Which orbitals give the best lower bound from a few operators: one Cl–F σ bond and one unpaired electron of Cl···F···OCHO with F 1.82 Å from Cl and 1.92 Å from O3

The reacting complex Cl···F···OCHO, with F 1.82 Å from Cl and 1.92 Å from O3, in a straight line. We keep 3 electrons in 3 localized ROHF/6-31G orbitals of the doublet, and freeze the other 46. Filled in the mean field: 1 = σ(F–Cl). Half filled: 2 = p(O3). Empty: 3 = σ*(F–Cl).

Let a_p and b_p remove an up and a down electron from orbital p, and E_pq = a_p†a_q + b_p†b_q. Then H = Σ h_pq E_pq + ½ Σ (pq|rs) (E_pq E_rs − δ_qr E_ps) is defined by these rounded integrals, with h_pq = h_qp and (pq|rs) = (qp|rs) = (rs|pq). Any others are set to zero. That can drop small repulsion integrals, apart from their mean field, which we add to h. With that and the rounding, this H is only a model of the active space. Energies are in millihartree.
h11 = −1651, h22 = −1124, h33 = −1086, h12 = −33, h13 = −199, h23 = −17
(11|11) = 639, (11|22) = 245, (11|33) = 548, (22|22) = 766, (22|33) = 223, (33|33) = 523
(12|12) = 14, (13|13) = 194, (23|23) = 18
(11|12) = −33, (11|13) = 142, (11|23) = 13, (22|12) = 66, (22|13) = 50, (22|23) = −79, (33|12) = −35, (33|13) = 67, (33|23) = 22
(12|13) = 9, (12|23) = −13, (13|23) = −26

E₀ is the lowest energy of this finite-basis H for 3 electrons with total spin 1/2. ⟨H⟩ is linear in the moments γ_pq = ⟨E_pq⟩ and Γ(pq|rs) = ⟨E_pq E_rs⟩ − δ_qr γ_ps, the spin-free one- and two-electron reduced density matrices (RDMs). As H is real, we can take the state to be real, with γ_pq = γ_qp and Γ(pq|rs) = Γ(rs|pq) = Γ(qp|sr). Minimizing ⟨H⟩ over all values of the moments that meet a chosen set of necessary conditions is a semidefinite program, and gives a lower bound (the variational 2-RDM method, or bootstrap).

Our operators are the excitations E_pq, the triplet excitations M_pq = √6 b_p†a_q, the singlet pairs S_pq = b_q a_p + b_p a_q, the triplet pairs T_pq = √6 a_q a_p, the hole pairs S† and T†, and c_p = √2 a_p and c†. The square roots only clear fractions. Averaging a state over all directions of its spin leaves γ and Γ unchanged, so we always do so, for trial states too. Then γ and Γ determine the averages of our operators' products. Normal ordering gives
⟨E_pq†E_rs⟩ = δ_pr γ_qs + Γ(qp|rs)
⟨M_pq†M_rs⟩ = 3δ_pr γ_qs − Γ(qp|rs) − 2Γ(qs|rp)
⟨S_pq†S_rs⟩ = Γ(pr|qs) + Γ(ps|qr)
⟨T_pq†T_rs⟩ = Γ(pr|qs) − Γ(ps|qr)
For holes, add 2δ_pq w_rs + 2δ_rs w_pq − δ_ps w_rq − δ_rq w_ps to each Γ(pq|rs), where w = δ − γ.

The N-representability conditions that we impose are:
- Sum rules, two for the number of electrons and one for the total spin: R = Σ γ_pp − 3, R_pq = Σ_r Γ(pq|rr) − 2γ_pq and V = Σ Γ(pq|qp) are zero.
- Box bounds: 0 ≤ γ_pp ≤ 2, 0 ≤ Γ(pp|qq) ≤ 4, and any other γ is within ±1 and Γ within ±2.
- ⟨A†A⟩ ≥ 0 for each single operator A above.
- The square O†O has ⟨O†O⟩ ≥ 0 for every real combination O of the operators in a chosen basis, so that their moment matrix ⟨A†B⟩ is positive semidefinite. It has a block for each type of operator, and the constant 1 counts as type E. Complete blocks give the P (S, T), Q (S†, T†) and G (E, M) conditions.

This H is small enough to diagonalize, so we do that first. To make a trial state, we take the main kets of the exact lowest state, and optimize and round their amplitudes. This trial state, which we don't normalize, gives an upper bound. In its kets, pq creates the singlet pair a_p†b_q† + a_q†b_p†, pp creates a_p†b_p†, and a lone p creates a_p†.
ψ = 50|11 2⟩ − 10|33 2⟩ + 2|12 3⟩ − 2|33 1⟩ + |22 3⟩
Its energy is U ≈ −3352.176, and its correlation energy, counted from its first ket, is 41. The orbitals hold 1.92, 1.00 and 0.08 electrons. By the gap we mean U minus the lower bound, and by a gain or loss a rise or fall of the lower bound. We also solve with complete blocks beforehand, and use that bound and E₀ to judge our progress and decide when to stop.

We start with an empty basis. The bound is then −5669.

A complete block is the same condition in any orbitals, but a few operators are not, and nor are the box bounds. We add up to 14 operators in these orbitals, and then start again in atom-centred orbitals that span the same space. To set that budget, we made a first run in each set of orbitals, not shown here. Each could go past 8 operators while its gap was still large, but had to stop once it had 20 or more. They added 19 and 14 respectively. We took the smallest number, but at least 8. At each step we look for single operators or small groups that would rule out the current minimizer, and shortlist them, mainly by cheap estimates that use ψ. We try each candidate by solving again, and keep the one that raises the bound most per operator. Those that we show or work through are picked afterwards: the winner, and a sample that favours large gains and violations. Choices are made before rounding, and ties or very near ties are broken arbitrarily. Gains, losses and computed bounds follow from the rounded gaps, so a very small gain or loss shows as zero. Moments, matrix entries, weights and other diagnostics are each rounded from unrounded values, so they can disagree in the last digits, or show as zero when small. Numbers are computed in floating point unless they are called proved. Proved bounds are rounded outwards, and the windows between them come from the printed numbers, as do percentages. By the minimizer we mean the optimal moments, taken near their analytic centre if they aren't unique.

The dual solution is a certificate: it writes ⟨H⟩ as the bound plus nonnegative terms, such as weighted squares. A term's slack is its value in ψ, so the slacks add up to the gap and show where the bound, or ψ, falls short. In a tight certificate, an operator's square can therefore have a large weight only if the operator nearly annihilates ψ. A certificate's split into squares isn't unique, so squares that we quote in different places can come from different splits.

Step 1. The gap is 2317. We try 22 candidates, and show 9.
Terms with most slack, taking at most one from each block: 179(2 − Γ(22|23)) has 358; 194(2 + Γ(13|13)) has 314.
(a) The minimizer has Γ(11|13) = −2 (−0.04 in ψ; coefficient 284 in ⟨H⟩, counting every term with this moment) and Γ(12|31) = −2 (0.00 in ψ; coefficient 18 in ⟨H⟩). For A = M11, B = M13 and C = M23,
⟨A†A⟩ = 3γ11 − 3Γ(11|11) = 0
⟨A†B⟩ = 3γ13 − 3Γ(11|13) = 9, ⟨B†B⟩ = 3γ33 − 2Γ(11|33) − Γ(13|31) = 0
⟨A†C⟩ = −Γ(11|23) − 2Γ(12|31) = 6, ⟨B†C⟩ = −2Γ(12|33) − Γ(13|32) = −6, ⟨C†C⟩ = 3γ33 − 2Γ(22|33) − Γ(23|32) = 0
So O = A − B − 0.9C has ⟨O†O⟩ = −40, against 0.3 in ψ.
Adding M11, M13 and M23 would constrain Γ(11|13), Γ(12|33), Γ(13|32), γ13 and 2 more, whose box-bound terms have slack 225 + 126 + 104 + 61 + 46 = 562. They gain 793.
(b) The minimizer has Γ(12|22) = −2 (0.00 in ψ; coefficient 132 in ⟨H⟩), γ12 = 1 (0.01 in ψ; coefficient −66 in ⟨H⟩), γ11 = 2, γ22 = 1, Γ(11|22) = 2, Γ(12|21) = −1 and Γ(22|22) = 0. For O = S12† + S22†,
⟨O†O⟩ = [2 − γ11 − γ22 + Γ(11|22) + Γ(12|21)] + [4 − 4γ22 + 2Γ(22|22)] + 2[2Γ(12|22) − 2γ12] = 0.00 + 0.00 − 12.00 = −12.00, against less than 0.1 in ψ.
Adding S12† and S22† would constrain Γ(12|22) and γ12, whose box-bound terms have slack 277 + 78 = 355. They gain 594.
(c) The minimizer has Γ(22|23) = 2 (0.00 in ψ; coefficient −158 in ⟨H⟩), Γ(22|33) = 0 and Γ(23|32) = 0. For O = S22 − S23,
⟨O†O⟩ = 2Γ(22|22) + [Γ(22|33) + Γ(23|32)] − 4Γ(22|23) = 0.00 + 0.00 − 8.00 = −8.00, against 0.03 in ψ.
Adding S22 and S23 would constrain Γ(22|23), whose box-bound term has slack 358. They gain 368.
Gains from other candidates: E13 and E31 → 330; M11 and M13 → 430; M13 and M31 → 348; M21 and M22 → 396; S13 and S23 → 208; S12†, S22† and S23† → 888.
We keep S12† and S22†. Since S12† puts an electron into the nearly full σ(F–Cl), it nearly annihilates ψ, and its square averages to only 0.046 there. The new certificate has S12† in the square of S22† + 0.85 S12†, with weight 58.

In tables, O combines the new operators, and perhaps some already in the basis, so that its square has a negative average at the minimizer.

Step 2. The gap is 1723. We try 22 candidates, and show 7.
The off-diagonal moments that lower the minimizer's energy most, relative to ψ, are Γ(11|13) = −2 (−0.04 in ψ; coefficient 284 in ⟨H⟩), γ13 = 1 (−0.03 in ψ; coefficient −398 in ⟨H⟩), Γ(22|23) = 2 (0.00 in ψ; coefficient −158 in ⟨H⟩) and Γ(13|13) = −2 (−0.38 in ψ; coefficient 194 in ⟨H⟩).
add | O | ⟨O†O⟩ | in ψ | gain
E13, E31 | E13 + 0.6 E31 | −1.7 | 0.31 | 328
M11, M13 | M11 − M13 | −18 | 0.2 | 430
M22, M32 | M22 + M32 | −6.0 | 5.8 | 184
S11† | S11† + S12† | −8.0 | 0.16 | 36
S11†, S13† | S11† + S13† | −12 | 0.1 | 572
S23† | S22† − 0.9 S23† | −10 | 0.8 | 294
S33† | S12† − 0.6 S33† | −3.4 | 1.3 | 132
We keep S23†, which puts a singlet pair into p(O3) and σ*(F–Cl). The new certificate has S23† in the square of S22† − 0.45 S23† + 0.26 S12†, with weight 113, and its cross terms with S23† supply all of the coefficient −26 of Γ(12|23) in ⟨H⟩.

Step 3. The gap is 1429. We try 22 candidates, and show 9.
Terms with most slack: 194(2 + Γ(13|13)) has 314; 104(2 + Γ(11|13)) has 205; 148(1 − γ23) has 147.
(a) The minimizer has Γ(13|23) = 2 (0.04 in ψ; coefficient −52 in ⟨H⟩) and Γ(23|33) = −1.23 (0.01 in ψ; coefficient 44 in ⟨H⟩). For A = S12†, B = S33† and C = S23†,
⟨A†A⟩ = 2 − γ11 − γ22 + Γ(11|22) + Γ(12|21) = 0.00
⟨A†B⟩ = 2Γ(13|23) = 4, ⟨B†B⟩ = 4 − 4γ33 + 2Γ(33|33) = 3.77
⟨A†C⟩ = −γ13 + Γ(12|23) + Γ(13|22) = −0.07, ⟨B†C⟩ = −2γ23 + 2Γ(23|33) = −4.47, ⟨C†C⟩ = 2 − γ22 − γ33 + Γ(22|33) + Γ(23|32) = 1
So O = A − B − 0.9C has ⟨O†O⟩ = −11, against 4.3 in ψ.
Adding S33† would constrain γ23, Γ(13|23) and Γ(23|23), whose box-bound terms have slack 147 + 102 + 36 = 285. It gains 146.
(b) The minimizer has Γ(11|13) = −2 (−0.04 in ψ; coefficient 284 in ⟨H⟩) and γ13 = 1 (−0.03 in ψ; coefficient −398 in ⟨H⟩). For A = M13, B = M11 and C = M23,
⟨A†A⟩ = 3γ33 − 2Γ(11|33) − Γ(13|31) = 0.00
⟨A†B⟩ = 3γ13 − 3Γ(11|13) = 9, ⟨B†B⟩ = 3γ11 − 3Γ(11|11) = 0.01
⟨A†C⟩ = −2Γ(12|33) − Γ(13|32) = −6, ⟨B†C⟩ = −Γ(11|23) − 2Γ(12|31) = 2, ⟨C†C⟩ = 3γ33 − 2Γ(22|33) − Γ(23|32) = 0.16
So O = A − 0.9B + 0.6C has ⟨O†O⟩ = −25, against 0.2 in ψ.
Adding M11, M13 and M23 would constrain Γ(11|13), Γ(13|32), γ13, Γ(12|31) and 2 more, whose box-bound terms have slack 205 + 104 + 67 + 36 + 44 = 456. They gain 478.
(c) The minimizer has Γ(11|13) = −2 (−0.04 in ψ; coefficient 284 in ⟨H⟩), γ13 = 1 (−0.03 in ψ; coefficient −398 in ⟨H⟩), γ11 = 2.00, γ33 = 0.06, Γ(11|11) = 2.00, Γ(11|33) = 0.11 and Γ(13|31) = −0.06. For O = M11 − M13,
⟨O†O⟩ = [3γ11 − 3Γ(11|11)] + [3γ33 − 2Γ(11|33) − Γ(13|31)] − 2[3γ13 − 3Γ(11|13)] = 0.00 + 0.02 − 18.00 = −17.98, against 0.2 in ψ.
Adding M11 and M13 would constrain Γ(11|13) and γ13, whose box-bound terms have slack 205 + 67 = 272. They gain 449.
Gains from other candidates: E13, E31 and E33 → 487; M11 and M31 → 252; S11 and S13 → 251; S11 and S33 → 312; S11† → 71; S13† and S33† → 396.
We keep M11 and M13.

Step 4. The gap is 980. We try 22 candidates.
Terms with most slack: 194(2 + Γ(13|13)) has 314; 148(1 − γ23) has 147; 52(2 − Γ(13|32)) has 104.
Off the diagonal, the energy is lowered most by γ13 = 1 (−0.03 in ψ; coefficient −398 in ⟨H⟩), Γ(13|13) = −2 (−0.38 in ψ; coefficient 194 in ⟨H⟩), Γ(22|23) = 1.25 (0.00 in ψ; coefficient −158 in ⟨H⟩) and Γ(12|33) = 2 (0.02 in ψ; coefficient −70 in ⟨H⟩).
As a check, we then solve for each operator not yet in block M, with these gains: M12 → 26; M21 → 37; M22 → 1; M23 → 29; M31 → 325; M32 → 118; M33 → 8.
And for each not yet in block S†: S11† → 72; S13† → 82; S33† → 140.
The best of these is also the best of our candidates. We keep M31, which moves an electron from σ(F–Cl) to σ*(F–Cl) and flips its spin. To see why M13 and M31 go together, note that M13|33 2⟩ = −M31|11 2⟩. These kets have amplitudes −10 and 50 in ψ, so they cancel in M13 − 0.2 M31. Its square averages to 0.011 in ψ, against 0.24 for M13 alone. The new certificate has M31 in the square of M13 − 0.36 M31 − 0.07 M11, with weight 91, and its cross terms with M31 supply all of the coefficient 194 of Γ(13|13) in ⟨H⟩.

Steps 5 to 9, showing only what we keep:
step | gap | add | O | ⟨O†O⟩ | in ψ | gain
5 | 655 | M12, M32, M33 | M33 + 0.8 M12 − 0.7 M32 | −18 | 1.5 | 412
6 | 242.8 | M21 | M12 − 0.9 M21 | −8.8 | 2.4 | 97.2
7 | 145.6 | M23 | M23 − 0.9 M32 | −9.4 | 2.5 | 57.8
8 | 87.8 | S11†, S33† | S11† + 0.4 S33† | −0.55 | 0.15 | 46.8
9 | 41.0 | S13† | S13† + 0.6 S11† | −0.26 | 0.039 | 16.0

With 14 operators added, the bound is −3377.17 and the gap is 24.99.

The sum-of-squares certificate for the conditions that we chose, rounded to rational numbers and verified in exact arithmetic, proves E₀ ≥ −3377.17. These are some of its main squares:
weight | operator | slack
85 | S22† + 0.52 S12† + 0.13 S11† − 0.11 S23† + … | 1.7
74 | M13 − 0.57 M12 − 0.25 M31 − 0.11 M11 + … | 5.1
58 | S11† − 0.42 S12† + 0.34 S33† + 0.3 S23† | 7.2
Since M12 puts an electron into the nearly full σ(F–Cl), it nearly annihilates ψ, and its square averages to only 0.12 there.
Note that S11†|33 2⟩ = S33†|11 2⟩. These kets have amplitudes −10 and 50 in ψ, so they cancel in S11† + 0.2 S33†. Its square averages to 0.0015 in ψ, against 0.15 for S11† alone.

With the trial state, we have proved −3377.17 ≤ E₀ ≤ −3352.17, a window of 25.00, or 61% of ψ's correlation energy. Our earlier diagonalization gave E₀ ≈ −3352.26, so the lower bound is off by 24.91 and the upper by 0.09.

Now take atom-centred orbitals. In terms of the first set of orbitals χ, they are:
1 = p(F→Cl) ≈ 0.80χ1 + 0.60χ3
2 = p(Cl→F) ≈ 0.59χ1 − 0.16χ2 − 0.79χ3
3 = p(O3) ≈ 0.12χ1 + 0.99χ2 − 0.11χ3
The integrals are rounded afresh, so E₀ may change a little:
h11 = −1633, h22 = −1098, h33 = −1129, h12 = −208, h13 = −83, h23 = −9
(11|11) = 984, (11|22) = 365, (11|33) = 284, (22|22) = 569, (22|33) = 154, (33|33) = 802
(12|12) = 10, (13|13) = 2
(11|12) = −12, (11|13) = −8, (11|23) = 4, (22|12) = 16, (33|12) = −5, (33|13) = −10, (33|23) = 7

As before, we first diagonalize H, solve with complete blocks, and make a trial state:
ψ = 50|12 3⟩ + 48|11 3⟩ + 23|22 3⟩ − 9|11 2⟩ − 7|33 1⟩ − 6|33 2⟩ − 5|13 2⟩ + 4|22 1⟩
Its energy is U ≈ −3350.984, and its correlation energy, counted from the determinant of its most occupied natural orbitals, is 42. The orbitals hold 1.21, 0.79 and 1.00 electrons.

With the same starting basis, the bound is −3907.

Step 1. The gap is 556. We try 22 candidates, and show 8.
Terms with most slack: 178(1 − γ13) has 151; 39(2 − Γ(11|12)) has 55.
(a) The minimizer has Γ(11|12) = 2 (0.59 in ψ; coefficient −24 in ⟨H⟩), Γ(11|11) = 0, Γ(11|22) = 1 and Γ(12|21) = −1. For O = S11 − S12,
⟨O†O⟩ = 2Γ(11|11) + [Γ(11|22) + Γ(12|21)] − 4Γ(11|12) = 0.00 + 0.00 − 8.00 = −8.00, against 0.04 in ψ.
Adding S11 and S12 would constrain Γ(11|12), whose box-bound term has slack 55. They gain 112.
(b) The minimizer has γ11 = 1, γ12 = 1 and γ22 = 1. For O = E12 − 0.8 E11,
⟨O†O⟩ = [γ22 + Γ(12|21)] + 0.64[γ11 + Γ(11|11)] − 1.6[γ12 + Γ(11|12)] = 0.00 + 0.64 − 4.80 = −4.16, against 0.19 in ψ.
Adding E11 and E12 would constrain Γ(11|12) and γ12, whose box-bound terms have slack 55 + 46 = 101. They gain 107.
(c) The minimizer has Γ(12|22) = −2 (0.29 in ψ; coefficient 32 in ⟨H⟩) and Γ(22|22) = 0. For O = S12† + S22†,
⟨O†O⟩ = [2 − γ11 − γ22 + Γ(11|22) + Γ(12|21)] + [4 − 4γ22 + 2Γ(22|22)] + 2[2Γ(12|22) − 2γ12] = 0.00 + 0.00 − 12.00 = −12.00, against less than 0.1 in ψ.
Adding S12† and S22† would constrain γ12 and Γ(12|22), whose box-bound terms have slack 46 + 38 = 84. They gain 126.
Gains from other candidates: E11 and E21 → 51; E12 and E33 → 43; M21 and M22 → 92; M21, M22 and M23 → 144; M32 and M33 → 10.
We keep S12† and S22†. The operator S12† + 0.8 S22† puts an electron into the bonding combination of p(F→Cl) and p(Cl→F), φ1 + 0.8φ2 (where φ_p is orbital p), which already holds 1.91 electrons. So its square averages to only 0.10 in ψ, against 1.3 for S12† alone. The new certificate has S12† in the square of S22† + 0.42 S12†, with weight 25.

Step 2. The gap is 430. We try 22 candidates, and show 11.
(a) The minimizer has Γ(13|33) = 2 (0.08 in ψ; coefficient −20 in ⟨H⟩), γ13 = 1 (0.16 in ψ; coefficient −166 in ⟨H⟩), γ11 = 1, γ33 = 1, Γ(13|31) = 0 and Γ(33|33) = 0. For O = E31 − E33,
⟨O†O⟩ = [γ11 + Γ(13|31)] + [γ33 + Γ(33|33)] − 2[γ13 + Γ(13|33)] = 1.00 + 1.00 − 6.00 = −4.00, against 1.3 in ψ.
Adding E31 and E33 would constrain γ13 and Γ(13|33), whose box-bound terms have slack 151 + 27 = 178. They gain 34.
(b) The minimizer has Γ(12|12) = −2 (0.26 in ψ; coefficient 10 in ⟨H⟩), γ22 = 1, Γ(11|11) = 0 and Γ(22|22) = 0. For O = S11† + S22†,
⟨O†O⟩ = [4 − 4γ11 + 2Γ(11|11)] + [4 − 4γ22 + 2Γ(22|22)] + 4Γ(12|12) = 0.00 + 0.00 − 8.00 = −8.00, against 2.4 in ψ.
Adding S11† would constrain γ12, Γ(12|12) and Γ(11|12), whose box-bound terms have slack 47 + 23 + 20 = 90. It gains 34.
(c) The minimizer has Γ(23|33) = −2 (0.05 in ψ; coefficient 14 in ⟨H⟩), γ23 = 1 (−0.02 in ψ; coefficient −18 in ⟨H⟩), Γ(22|33) = 1 and Γ(23|32) = 1. For O = M32 − 0.8 M33,
⟨O†O⟩ = [3γ22 − 2Γ(22|33) − Γ(23|32)] + 0.64[3γ33 − 3Γ(33|33)] − 1.6[3γ23 − 3Γ(23|33)] = 0.00 + 1.92 − 14.40 = −12.48, against 3.5 in ψ.
Adding M32 and M33 would constrain Γ(23|33) and γ23, whose box-bound terms have slack 11 + 1 = 12. They gain 10.
Gains from other candidates: E11 and E12 → 34; E21 and E22 → 39; M13 and M33 → 28; S11 and S12 → 28; S11, S12 and S22 → 92; S11 and S22 → 20; S12 and S22 → 44; S13† → 0.
We keep S11†, which puts a singlet pair into p(F→Cl).

Step 3. The gap is 396. We try 22 candidates, and show 9.
Terms with most slack: 178(1 − γ13) has 151; 408(1 − γ12) has 49.
(a) The minimizer has Γ(11|12) = 1 (0.59 in ψ; coefficient −24 in ⟨H⟩), Γ(12|21) = −1 (0.63 in ψ; coefficient 10 in ⟨H⟩), Γ(11|11) = 0 (0.56 in ψ) and Γ(11|22) = 1. For O = S11 − S12,
⟨O†O⟩ = 2Γ(11|11) + [Γ(11|22) + Γ(12|21)] − 4Γ(11|12) = 0.00 + 0.00 − 4.00 = −4.00, against 0.04 in ψ.
Adding S11 and S12 gains 84.
(b) The minimizer has Γ(11|13) = 2 (0.10 in ψ; coefficient −16 in ⟨H⟩), γ11 = 1, Γ(11|33) = 1 and Γ(13|31) = 0. For O = M31 + 0.8 M11,
⟨O†O⟩ = [3γ11 − 2Γ(11|33) − Γ(13|31)] + 0.64[3γ11 − 3Γ(11|11)] − 4.8Γ(11|13) = 1.00 + 1.92 − 9.60 = −6.68, against 2.5 in ψ.
Adding M11 and M31 would constrain Γ(11|13), whose box-bound term has slack 19. They gain 23.
(c) The minimizer has Γ(13|33) = 2 (0.08 in ψ; coefficient −20 in ⟨H⟩), γ33 = 1 and Γ(33|33) = 0. For O = M13 + 0.8 M33,
⟨O†O⟩ = [3γ33 − 2Γ(11|33) − Γ(13|31)] + 0.64[3γ33 − 3Γ(33|33)] − 4.8Γ(13|33) = 1.00 + 1.92 − 9.60 = −6.68, against 2.6 in ψ.
Adding M13 and M33 would constrain Γ(13|33), whose box-bound term has slack 27. They gain 28.
Gains from other candidates: E11 and E12 → 77; E31 and E33 → 34; M31, M32 and M33 → 28; M32 and M33 → 10; S13 and S33 → 40; S33† → 4.
We keep S11 and S12. The operator S12 − 0.8 S11 takes an electron from the antibonding combination of p(Cl→F) and p(F→Cl), φ2 − 0.8φ1, which holds only 0.10 electrons. So its square averages to only 0.11 in ψ, against 1.3 for S12 alone. The new certificate has S12 in the square of S11 − 0.75 S12, with weight 68.

Step 4. The gap is 312. We try 22 candidates, and show 11.
(a) The minimizer has Γ(13|13) = −2 (0.01 in ψ; coefficient 2 in ⟨H⟩), Γ(11|11) = 0.44 and Γ(33|33) = 0. For O = S33 + 0.9 S11,
⟨O†O⟩ = 2Γ(33|33) + 1.62Γ(11|11) + 3.6Γ(13|13) = 0.00 + 0.71 − 7.20 = −6.49, against 1.0 in ψ.
Adding S33 would constrain Γ(13|13), whose box-bound term has slack 4. It gains 4. The new minimizer satisfies this square mainly by moving Γ(13|13) from −2 to 0.00.
(b) The minimizer has Γ(13|33) = 2 (0.08 in ψ; coefficient −20 in ⟨H⟩), γ13 = 1 (0.16 in ψ; coefficient −166 in ⟨H⟩), γ11 = 1.11, γ33 = 1 and Γ(13|31) = −0.89. For O = E31 − 0.9 E33,
⟨O†O⟩ = [γ11 + Γ(13|31)] + 0.81[γ33 + Γ(33|33)] − 1.8[γ13 + Γ(13|33)] = 0.22 + 0.81 − 5.40 = −4.37, against 1.1 in ψ.
Adding E31 and E33 would constrain γ13 and Γ(13|33), whose box-bound terms have slack 151 + 27 = 178. They gain 41.
(c) The minimizer has Γ(12|22) = 0.59 (0.29 in ψ; coefficient 32 in ⟨H⟩), Γ(22|22) = 0 (0.13 in ψ), Γ(11|22) = 0.78 and Γ(12|21) = 0.78. For O = S22 − 0.5 S12,
⟨O†O⟩ = 2Γ(22|22) + 0.25[Γ(11|22) + Γ(12|21)] − 2Γ(12|22) = 0.00 + 0.39 − 1.18 = −0.79, against 0.007 in ψ.
Adding S22 gains 53.
Gains from other candidates: M11 and M12 → 38; M21 and M23 → 30; S13 → 26; S13 and S33 → 70; S23 → 0; S13† → 13; S23† and S33† → 27; S33† → 4.
We keep S22, which takes a singlet pair from p(Cl→F). Note that S22|22 3⟩ = S12|12 3⟩. These kets have amplitudes 23 and 50 in ψ, so they cancel in S22 − 0.46 S12. Its square averages to 0.0028 in ψ, against 0.25 for S22 alone. The new certificate has S22 in the square of S22 − 0.45 S12 + 0.014 S11, with weight 95, and its cross terms with S22 supply 5.5 of the coefficient 10 of Γ(12|12) in ⟨H⟩.

Step 5. The gap is 258.9. We try 22 candidates, and show 12.
Terms with most slack: 178(1 − γ13) has 151.
(a) The minimizer has Γ(13|33) = 2 (0.08 in ψ; coefficient −20 in ⟨H⟩), Γ(13|13) = −2 (0.01 in ψ; coefficient 2 in ⟨H⟩), Γ(11|13) = 2 (0.10 in ψ; coefficient −16 in ⟨H⟩), Γ(11|11) = 0.54, Γ(11|33) = 1.21, Γ(13|31) = −1 and Γ(33|33) = 0. For O = S13 − S33 − 0.9 S11,
⟨O†O⟩ = [Γ(11|33) + Γ(13|31)] + 2Γ(33|33) + 1.62Γ(11|11) − 4Γ(13|33) − 3.6Γ(11|13) + 3.6Γ(13|13) = 0.21 + 0.00 + 0.87 − 8.00 − 7.20 − 7.20 = −21.32, against 1.0 in ψ.
Adding S13 and S33 would constrain Γ(13|33), Γ(11|13), Γ(13|13) and Γ(11|23), whose box-bound terms have slack 27 + 19 + 4 + 1 = 51. They gain 69.0, and separately they gain 25.2 and 4.0.
(b) The minimizer has Γ(22|23) = 2 (0.00 in ψ; coefficient 0 in ⟨H⟩), Γ(22|22) = 0.13, Γ(22|33) = 0.79 and Γ(23|32) = 0. For O = S22 − 0.9 S23,
⟨O†O⟩ = 2Γ(22|22) + 0.81[Γ(22|33) + Γ(23|32)] − 3.6Γ(22|23) = 0.26 + 0.64 − 7.20 = −6.30, against 0.52 in ψ.
Adding S23 would constrain Γ(22|23) and Γ(13|22), whose box-bound terms have slack 17 + 13 = 30. It gains 18.0.
(c) The minimizer has γ11 = 1.21. For O = M11 + M31,
⟨O†O⟩ = [3γ11 − 3Γ(11|11)] + [3γ11 − 2Γ(11|33) − Γ(13|31)] − 6Γ(11|13) = 2.01 + 2.21 − 12.00 = −7.78, against 3.1 in ψ.
Adding M11 and M31 would constrain Γ(11|13), whose box-bound term has slack 19. They gain 20.8.
Gains from other candidates: E13, E31 and E33 → 45.5; E22 and E32 → 10.3; E31 and E33 → 41.6; M13 and M33 → 25.5; M22, M32 and M33 → 20.8; S13 → 25.2; S13, S23 and S33 → 96.6; S23† → 6.7; S33† → 4.0.
We keep S13 and S33. The new certificate has S13 in the square of S33 − 0.89 S13 + 0.8 S11, with weight 5.6, and its cross terms with S13 supply all of the coefficient −20 of Γ(13|33) in ⟨H⟩.

Steps 6 to 10, showing only what we keep:
step | gap | add | O | ⟨O†O⟩ | in ψ | gain
6 | 189.9 | S13† | S11† + 0.8 S13† | −0.76 | 0.40 | 77.6
7 | 112.3 | S33† | S33† + 0.8 S13† | −1.8 | 0.12 | 58.4
8 | 53.9 | S23 | S23 + S33 | −7.9 | 0.55 | 28.0
9 | 25.93 | S23† | S23† + S33† | −2.9 | 0.85 | 17.86
10 | 8.07 | T12, T13 | T12 + 0.2 T13 | −0.059 | 0.017 | 4.42

With 14 operators added, the bound is −3354.63 and the gap is 3.65.

For a proof in whole numbers, we take the conditions that we chose, and leave out operators or split blocks wherever that loses little. We then search for whole numbers near their sum-of-squares certificate for 4⟨H⟩, by lattice reduction and simulated annealing, having found nothing good enough for 2⟨H⟩. Each Gram matrix Z below is given by its lower triangle. It is positive semidefinite, since in Gaussian elimination every pivot is positive, and so Σ Z_AB ⟨A†B⟩ ≥ 0.

S33: 412
S22: −14 266
S12: 0 −210 241
S11: 26 111 −175 149
S13: −118 0 49 −62 65
S23: 21 −16 −44 59 −46 57
Pivots: 412, 266, 75, 0.31, 3.1, 0.88

S11†: 608
S22†: −101 320
S12†: 161 252 299
S33†: −24 14 0 185
S13†: 46 0 18 98 75
S23†: −59 75 44 52 46 63
Pivots: 608, 303, 0.12, 118, 16, 0.32

T12: 380
T13: 67 12
Pivots: 380, 0.19

Sum rules: −2698 R + 514 R11 − 40 R12 + 26 R22 − 236 R23 + 470 R33 − 60 V
Subtract the averages of all these from 4⟨H⟩. For example, these coefficients of 4⟨H⟩ split as follows:
γ12: −1664 = −1744 (S†) + 80 (sum rules)
γ13: −664 = −664 (S†)
Γ(11|12): −96 = −700 (S) + 644 (S†) − 40 (sum rules)
Γ(12|22): 128 = −840 (S) + 1008 (S†) − 40 (sum rules)
Γ(12|33): −40 = −92 (S) + 92 (S†) − 40 (sum rules)
Every moment cancels, and the remainder is −13420.
So E₀ ≥ −13420/4. The computed bound was −3354.63, so this shorter proof gives up 0.37.

With the trial state, we have proved −3355.00 ≤ E₀ ≤ −3350.98, a window of 4.02, or 10% of ψ's correlation energy. Our earlier diagonalization gave E₀ ≈ −3351.06, so the lower bound is off by 3.94 and the upper by 0.08.

Each set of orbitals has its own trial state, and complete blocks would leave them gaps of 0.588 and 0.614. So to compare them, we give how far each gap is above that:
operators added, at most | localized orbitals | atom-centred orbitals
0 | 2316 | 555
3 | 1428 | 395
6 | 654 | 258.3
8 | 654 | 189.3
11 | 87.2 | 25.32
14 | 24.40 | 3.04